Concavity in a coupling for the quantum dimer model on a graph of twelve sites and 23 bonds

The bonds ⟨ij⟩ are 1–2, 1–3, 1–4, 2–4, 2–5, 3–4, 3–6, 3–7, 3–8, 4–5, 4–7, 4–9, 5–9, 6–8, 6–10, 7–8, 7–9, 7–11, 8–10, 8–11, 8–12, 10–12, 11–12. The states are the coverings of all sites by disjoint bonds. Each way of re-pairing two dimers has amplitude −t, and adds v to the energy of the covering that allows it. Bound the lowest eigenvalue E(v) over the whole range given, and at its midpoint the ground-state mean O of dH/dv, which is the number of possible re-pairings.
  (a) t = 3; −7 ≤ v ≤ −1
  (b) t = 1; 1 ≤ v ≤ 3
  (c) t = 1; −3 ≤ v ≤ −1

Bounds are rounded outwards (lower ones down, upper ones up). Percentages come from the rounded numbers as printed.

(a) No off-diagonal element is positive, so by Perron–Frobenius some ground state is nonnegative and has every symmetry. Up to the site permutations (1 6)(2 10)(4 8)(5 12)(9 11) and (1 9)(2 5)(3 7)(6 11)(10 12), the amplitudes (with their weights) are ψ₁ on [1–2 3–4 5–9 6–8 7–11 10–12] (4), ψ₂ on [1–2 3–4 5–9 6–10 7–8 11–12] (2), ψ₃ on [1–2 3–4 5–9 6–10 7–11 8–12] (4), ψ₄ on [1–2 3–6 4–5 7–9 8–10 11–12] (2), ψ₅ on [1–2 3–6 4–5 7–9 8–11 10–12] (4), ψ₆ on [1–3 2–5 4–9 6–8 7–11 10–12] (2). The weight w counts the configurations that share an amplitude. H is symmetric for the squared norm Σ wψ², and ⟨H⟩ = Σ wψ(Hψ)/Σ wψ². On the amplitudes, H acts as
  (Hψ)₁ = 2vψ₁ − 3ψ₃ − 3ψ₅
  (Hψ)₂ = (−3 + 3v)ψ₂ − 6ψ₃
  (Hψ)₃ = −3ψ₁ − 3ψ₂ + 3vψ₃ − 3ψ₄
  (Hψ)₄ = −6ψ₃ + 4vψ₄ − 6ψ₅
  (Hψ)₅ = −3ψ₁ − 3ψ₄ + 3vψ₅ − 3ψ₆
  (Hψ)₆ = −6ψ₅ + 2vψ₆

For any positive ψ, the lowest level is a weighted average of the entry-by-entry ratios Hψ/ψ, as the overlap of ψ with that nonnegative ground state shows. So the least ratio is a lower bound (Barta). Barta's bound at the two ends:
  at v = −7, ψ = (6, 14, 19, 51, 17, 6) gives Hψ = (−192, −450, −612, −1644, −546, −186) and E ≥ −548/17 ≥ −32.24
  at v = −1, ψ = (19, 35, 34, 47, 28, 17) gives Hψ = (−224, −414, −405, −560, −333, −202) and E ≥ −560/47 ≥ −11.92
A minimum of linear functions is concave, so in between E lies above the chord through these bounds: E ≥ −8.538 + 3.386v, with its left end kept and its slope rounded down.

The trial state (3, 6, 7, 14, 6, 3) gives
  E ≤ [−468 − 720 − 1932 − 2184 − 1440 − 216 + (72 + 216 + 588 + 1568 + 432 + 36)v]/(36 + 72 + 196 + 392 + 144 + 18) = (−6960 + 2912v)/858,
so −22.082 ≤ E(−4) ≤ −21.68. The midpoint's ground state is a trial state at both ends, so E(midpoint ± s) ≤ E(midpoint) ± sO. Thus (−11.92 + 21.68)/3 ≤ O ≤ (−21.68 + 32.24)/3, or 3.253 ≤ O ≤ 3.520. Numerically (uncertified) E(−4) ≈ −21.696 and O ≈ 3.391, so the range is 7.9% of |O|.

(b) Now
  (Hψ)₁ = 2vψ₁ − ψ₃ − ψ₅
  (Hψ)₂ = (−1 + 3v)ψ₂ − 2ψ₃
  (Hψ)₃ = −ψ₁ − ψ₂ + 3vψ₃ − ψ₄
  (Hψ)₄ = −2ψ₃ + 4vψ₄ − 2ψ₅
  (Hψ)₅ = −ψ₁ − ψ₄ + 3vψ₅ − ψ₆
  (Hψ)₆ = −2ψ₅ + 2vψ₆

Barta's bound at the two ends:
  at v = 1, ψ = (1, 1, 1, 1, 1, 1) gives Hψ = (0, 0, 0, 0, 0, 0) and E ≥ 0
  at v = 3, ψ = (41, 11, 16, 12, 26, 51) gives Hψ = (204, 56, 80, 60, 130, 254) and E ≥ 204/41 ≥ 4.97
The chord gives E ≥ −2.485 + 2.485v.

The trial state (10, 5, 6, 5, 8, 12) gives
  E ≤ [−560 − 170 − 480 − 280 − 864 − 384 + (800 + 150 + 432 + 200 + 768 + 576)v]/(400 + 50 + 144 + 50 + 256 + 288) = (−2738 + 2926v)/1188,
so 2.485 ≤ E(2) ≤ 2.63. The ends then give (4.97 − 2.63) ≤ O ≤ (2.63), or 2.340 ≤ O ≤ 2.630. Numerically E(2) ≈ 2.620 and O ≈ 2.473, so the range is 12% of |O|.

(c) Now
  (Hψ)₁ = 2vψ₁ − ψ₃ − ψ₅
  (Hψ)₂ = (−1 + 3v)ψ₂ − 2ψ₃
  (Hψ)₃ = −ψ₁ − ψ₂ + 3vψ₃ − ψ₄
  (Hψ)₄ = −2ψ₃ + 4vψ₄ − 2ψ₅
  (Hψ)₅ = −ψ₁ − ψ₄ + 3vψ₅ − ψ₆
  (Hψ)₆ = −2ψ₅ + 2vψ₆

Barta's bound at the two ends:
  at v = −3, ψ = (5, 12, 18, 57, 16, 5) gives Hψ = (−64, −156, −236, −752, −211, −62) and E ≥ −752/57 ≥ −13.20
  at v = −1, ψ = (8, 17, 18, 31, 15, 8) gives Hψ = (−49, −104, −110, −190, −92, −46) and E ≥ −92/15 ≥ −6.14
The chord gives E ≥ −2.61 + 3.53v.

The trial state (2, 5, 6, 14, 5, 2) gives
  E ≤ [−88 − 170 − 504 − 616 − 360 − 40 + (32 + 150 + 432 + 1568 + 300 + 16)v]/(16 + 50 + 144 + 392 + 100 + 8) = (−1778 + 2498v)/710,
so −9.670 ≤ E(−2) ≤ −9.54. The ends then give (−6.14 + 9.54) ≤ O ≤ (−9.54 + 13.2), or 3.400 ≤ O ≤ 3.660. Numerically E(−2) ≈ −9.543 and O ≈ 3.537, so the range is 7.4% of |O|.